Single positivity conditions for spinless fermions on a graph of six sites and nine bonds

The c are fermion operators, and n = c†c. There are N particles. Enclose the lowest eigenvalue E₀ of
  (a) H = 6n₁n₂ + 6n₁n₃ + 6n₁n₄ + 6n₂n₃ + 6n₂n₄ + 6n₃n₄ + 6n₄n₅ + 6n₄n₆ + 6n₅n₆ + (c†₁c₂ + c†₁c₃ + c†₁c₄ + c†₂c₃ + c†₂c₄ + c†₃c₄ + c†₄c₅ + c†₄c₆ + c†₅c₆ + h.c.); N = 4
  (b) H = 2n₁n₂ + 2n₁n₃ + 2n₁n₄ + 2n₂n₃ + 2n₂n₄ + 2n₃n₄ + 2n₄n₅ + 2n₄n₆ + 2n₅n₆ − (c†₁c₂ + c†₁c₃ + c†₁c₄ + c†₂c₃ + c†₂c₄ + c†₃c₄ + c†₄c₅ + c†₄c₆ + c†₅c₆ + h.c.); N = 2

Bounds are rounded outwards (lower ones down, upper ones up). Percentages come from the rounded numbers as printed.

(a) H is unchanged by complex conjugation and the site permutations (1 2 3), (1 2) and (5 6). Average the ground state over the group that these generate, and write ≃ between operators that then have equal means. Then H ≃ 6c†₁c₂ + 6c†₁c₄ + 4c†₄c₅ + 2c†₅c₆ + 18n₁n₂ + 18n₁n₄ + 12n₄n₅ + 6n₅n₆. The aim is to write this as a constant plus positive multiples of operators P with ⟨P⟩ ≥ 0. Below, |A|² is A†A. The standard conditions D, Q and G are A†A for A made of cc, c†c† and c†c, while T1 and T2 are A†A + AA† for ccc and c†cc.

With inequalities on single sites and bonds, the operators are
  P₁ = Σn − 4 ≃ −4 + 3n₁ + n₄ + 2n₅ (mean 0)
  P₂ = (1 − n₁)(1 − n₂) = 1 − n₁ − n₂ + n₁n₂ ≃ 1 − 2n₁ + n₁n₂ (Q)
  P₃ = |n₁(1 − n₂) + c†₁c₂|² = n₁ + n₂ − 2n₁n₂ + (c†₁c₂ + h.c.) ≃ 2n₁ + 2c†₁c₂ − 2n₁n₂
  P₄ = n₁n₄ (D)
  P₅ = (1 − n₁)(1 − n₄) = 1 − n₁ − n₄ + n₁n₄ (Q)
  P₆ = |n₁(1 − n₄) + c†₁c₄|² = n₁ + n₄ − 2n₁n₄ + (c†₁c₄ + h.c.) ≃ n₁ + n₄ + 2c†₁c₄ − 2n₁n₄
  P₇ = |n₁(1 − n₄) + 2c†₁c₄|² = n₁ + 4n₄ − 5n₁n₄ + (2c†₁c₄ + h.c.) ≃ n₁ + 4n₄ + 4c†₁c₄ − 5n₁n₄
  P₈ = (1 − n₄)(1 − n₅) = 1 − n₄ − n₅ + n₄n₅ (Q)
  P₉ = |2n₄(1 − n₅) + c†₄c₅|² = 4n₄ + n₅ − 5n₄n₅ + (2c†₄c₅ + h.c.) ≃ 4n₄ + n₅ + 4c†₄c₅ − 5n₄n₅
  P₁₀ = (1 − n₅)(1 − n₆) = 1 − n₅ − n₆ + n₅n₆ ≃ 1 − 2n₅ + n₅n₆ (Q)
  P₁₁ = |n₅(1 − n₆) + c†₅c₆|² = n₅ + n₆ − 2n₅n₆ + (c†₅c₆ + h.c.) ≃ 2n₅ + 2c†₅c₆ − 2n₅n₆
Then 3H ≃ 45P₁ + 72P₂ + 9P₃ + 56P₄ + 17P₅ + 7P₆ + P₇ + 51P₈ + 3P₉ + 24P₁₀ + 3P₁₁ + 16, so E₀ ≥ 16/3 ≥ 5.3333.

Allowing triangles and tetrahedra too, the new operators are
  P₁₂ = n₄n₅ (D)
  P₁₃ = |5n₄(1 − n₅) + c†₄c₅|² = 25n₄ + n₅ − 26n₄n₅ + (5c†₄c₅ + h.c.) ≃ 25n₄ + n₅ + 10c†₄c₅ − 26n₄n₅
  P₁₄ = |c₁ + c₂ + c₃ + c₄|² = n₁ + n₂ + n₃ + n₄ + (c†₁c₂ + c†₁c₃ + c†₁c₄ + c†₂c₃ + c†₂c₄ + c†₃c₄ + h.c.) ≃ 3n₁ + n₄ + 6c†₁c₂ + 6c†₁c₄
  P₁₅ = (n₁ + n₂ + n₃ + n₄ − 1)(n₁ + n₂ + n₃ + n₄ − 2) = 2 − 2n₁ − 2n₂ − 2n₃ − 2n₄ + 2n₁n₂ + 2n₁n₃ + 2n₁n₄ + 2n₂n₃ + 2n₂n₄ + 2n₃n₄ ≃ 2 − 6n₁ − 2n₄ + 6n₁n₂ + 6n₁n₄ (consecutive integers)
  P₁₆ = (n₁ + n₂ + n₃ + n₄ − 2)(n₁ + n₂ + n₃ + n₄ − 3) = 6 − 4n₁ − 4n₂ − 4n₃ − 4n₄ + 2n₁n₂ + 2n₁n₃ + 2n₁n₄ + 2n₂n₃ + 2n₂n₄ + 2n₃n₄ ≃ 6 − 12n₁ − 4n₄ + 6n₁n₂ + 6n₁n₄ (consecutive integers)
  P₁₇ = n₄n₅n₆ + (1 − n₄)(1 − n₅)(1 − n₆) = 1 − n₄ − n₅ − n₆ + n₄n₅ + n₄n₆ + n₅n₆ ≃ 1 − n₄ − 2n₅ + 2n₄n₅ + n₅n₆ (T1)
Then 5H ≃ 39P₁ + 10P₈ + 5P₁₁ + 22P₁₂ + 2P₁₃ + 5P₁₄ + 8P₁₅ + 7P₁₆ + 40P₁₇ + 48, so E₀ ≥ 48/5 = 9.6.

For an upper bound, fill the orthogonal orbitals (−1, 0, 1, 0, 0, 0), (0, 0, 0, 0, −1, 1), (−1, 2, −1, 0, 0, 0) and (0, 0, 0, −1, 4, 4). Then γᵢⱼ = ⟨c†ᵢcⱼ⟩ is the sum of vᵢvⱼ/|v|² over the orbitals v, so γ₁₁ = γ₂₂ = γ₃₃ = 2/3, γ₄₄ = 1/33, γ₅₅ = γ₆₆ = 65/66, γ₁₂ = γ₁₃ = γ₂₃ = −1/3, γ₁₄ = γ₂₄ = γ₃₄ = 0, γ₄₅ = γ₄₆ = −4/33, γ₅₆ = −1/66. By Wick's theorem, ⟨nᵢnⱼ⟩ = γᵢᵢγⱼⱼ − γᵢⱼ², so ⟨n₁n₂⟩ = ⟨n₁n₃⟩ = ⟨n₂n₃⟩ = 1/3, ⟨n₁n₄⟩ = ⟨n₂n₄⟩ = ⟨n₃n₄⟩ = 2/99, ⟨n₄n₅⟩ = ⟨n₄n₆⟩ = 1/66, ⟨n₅n₆⟩ = 32/33. This gives 6·(−1/3) + 4·(−4/33) + 2·(−1/66) = −83/33 from the hopping and 18·(1/3) + 18·(2/99) + 12·(1/66) + 6·(32/33) = 136/11 from the interaction. So ⟨H⟩ = 325/33 ≤ 9.8485.

Hence 9.6 ≤ E₀ ≤ 9.8485, a gap of 9.9% of the energy that the trial state gains by hopping (2.515). Numerically (uncertified) E₀ ≈ 9.8143, so the lower bound has 86% of the slack.

(b) Average as before. Then H ≃ −6c†₁c₂ − 6c†₁c₄ − 4c†₄c₅ − 2c†₅c₆ + 6n₁n₂ + 6n₁n₄ + 4n₄n₅ + 2n₅n₆.

With inequalities on single sites and bonds, the operators are
  P₁ = 2 − Σn ≃ 2 − 3n₁ − n₄ − 2n₅ (mean 0)
  P₂ = n₁n₂ (D)
  P₃ = |n₁(1 − n₂) − c†₁c₂|² = n₁ + n₂ − 2n₁n₂ − (c†₁c₂ + h.c.) ≃ 2n₁ − 2c†₁c₂ − 2n₁n₂
  P₄ = n₁n₄ (D)
  P₅ = (1 − n₁)(1 − n₄) = 1 − n₁ − n₄ + n₁n₄ (Q)
  P₆ = |n₁(1 − n₄) − c†₁c₄|² = n₁ + n₄ − 2n₁n₄ − (c†₁c₄ + h.c.) ≃ n₁ + n₄ − 2c†₁c₄ − 2n₁n₄
  P₇ = |2n₁(1 − n₄) − c†₁c₄|² = 4n₁ + n₄ − 5n₁n₄ − (2c†₁c₄ + h.c.) ≃ 4n₁ + n₄ − 4c†₁c₄ − 5n₁n₄
  P₈ = n₄n₅ (D)
  P₉ = |n₄(1 − n₅) − 2c†₄c₅|² = n₄ + 4n₅ − 5n₄n₅ − (2c†₄c₅ + h.c.) ≃ n₄ + 4n₅ − 4c†₄c₅ − 5n₄n₅
  P₁₀ = n₅n₆ (D)
  P₁₁ = |n₅(1 − n₆) − c†₅c₆|² = n₅ + n₆ − 2n₅n₆ − (c†₅c₆ + h.c.) ≃ 2n₅ − 2c†₅c₆ − 2n₅n₆
Then 3H ≃ 9P₁ + 36P₂ + 9P₃ + 35P₄ + 2P₅ + 7P₆ + P₇ + 27P₈ + 3P₉ + 12P₁₀ + 3P₁₁ − 20, so E₀ ≥ −20/3 ≥ −6.6667.

Allowing triangles and tetrahedra too, the new operators are
  P₁₂ = Σn − 2 ≃ −2 + 3n₁ + n₄ + 2n₅ (mean 0)
  P₁₃ = |n₁(1 − n₄) − 2c†₁c₄|² = n₁ + 4n₄ − 5n₁n₄ − (2c†₁c₄ + h.c.) ≃ n₁ + 4n₄ − 4c†₁c₄ − 5n₁n₄
  P₁₄ = |2n₄(1 − n₅) − c†₄c₅|² = 4n₄ + n₅ − 5n₄n₅ − (2c†₄c₅ + h.c.) ≃ 4n₄ + n₅ − 4c†₄c₅ − 5n₄n₅
  P₁₅ = |c†₁ + c†₂ + c†₃ + c†₄|² = 4 − n₁ − n₂ − n₃ − n₄ − (c†₁c₂ + c†₁c₃ + c†₁c₄ + c†₂c₃ + c†₂c₄ + c†₃c₄ + h.c.) ≃ 4 − 3n₁ − n₄ − 6c†₁c₂ − 6c†₁c₄
  P₁₆ = |c₁ + c₂ − c₃ − c₄|² = n₁ + n₂ + n₃ + n₄ + (c†₁c₂ − c†₁c₃ − c†₁c₄ − c†₂c₃ − c†₂c₄ + c†₃c₄ + h.c.) ≃ 3n₁ + n₄ − 2c†₁c₂ − 2c†₁c₄
  P₁₇ = (n₁ + n₂ + n₃ + n₄ − 1)(n₁ + n₂ + n₃ + n₄ − 2) = 2 − 2n₁ − 2n₂ − 2n₃ − 2n₄ + 2n₁n₂ + 2n₁n₃ + 2n₁n₄ + 2n₂n₃ + 2n₂n₄ + 2n₃n₄ ≃ 2 − 6n₁ − 2n₄ + 6n₁n₂ + 6n₁n₄ (consecutive integers)
  P₁₈ = |c†₄ + 2c†₅ + 2c†₆|² = 9 − n₄ − 4n₅ − 4n₆ − (2c†₄c₅ + 2c†₄c₆ + 4c†₅c₆ + h.c.) ≃ 9 − n₄ − 8n₅ − 8c†₄c₅ − 8c†₅c₆
  P₁₉ = n₄n₅n₆ + (1 − n₄)(1 − n₅)(1 − n₆) = 1 − n₄ − n₅ − n₆ + n₄n₅ + n₄n₆ + n₅n₆ ≃ 1 − n₄ − 2n₅ + 2n₄n₅ + n₅n₆ (T1)
Then 28H ≃ 6P₃ + 3P₄ + 70P₈ + 77P₁₂ + 3P₁₃ + 14P₁₄ + 25P₁₅ + 3P₁₆ + 30P₁₇ + 7P₁₈ + 56P₁₉ − 125, so E₀ ≥ −125/28 ≥ −4.4643.

For an upper bound, take the state (unnormalized; a ket lists its sites' occupations, and its own creation operators stand in the order of those sites):
  |100100⟩ + 2|100010⟩ + 2|100001⟩ + |010100⟩ + 2|010010⟩ + 2|010001⟩ + |001100⟩ + 2|001010⟩ + 2|001001⟩ + |000110⟩ + |000101⟩ on sites 1, 2, 3, 4, 5 and 6, with ⟨c†₁c₂⟩ = ⟨c†₁c₃⟩ = ⟨c†₂c₃⟩ = 9/29, ⟨c†₁c₄⟩ = ⟨c†₂c₄⟩ = ⟨c†₃c₄⟩ = 4/29, ⟨c†₄c₅⟩ = ⟨c†₄c₆⟩ = 6/29, ⟨c†₅c₆⟩ = 13/29, ⟨n₁n₂⟩ = ⟨n₁n₃⟩ = ⟨n₂n₃⟩ = ⟨n₅n₆⟩ = 0, ⟨n₁n₄⟩ = ⟨n₂n₄⟩ = ⟨n₃n₄⟩ = ⟨n₄n₅⟩ = ⟨n₄n₆⟩ = 1/29
This gives −6·(9/29) − 6·(4/29) − 4·(6/29) − 2·(13/29) = −128/29 from the hopping and 10·(1/29) = 10/29 from the interaction. So ⟨H⟩ = −118/29 ≤ −4.0689.

Hence −4.4643 ≤ E₀ ≤ −4.0689, a gap of 9.0% of the energy that the trial state gains by hopping (4.414). Numerically E₀ ≈ −4.0806, so the lower bound has 97% of the slack.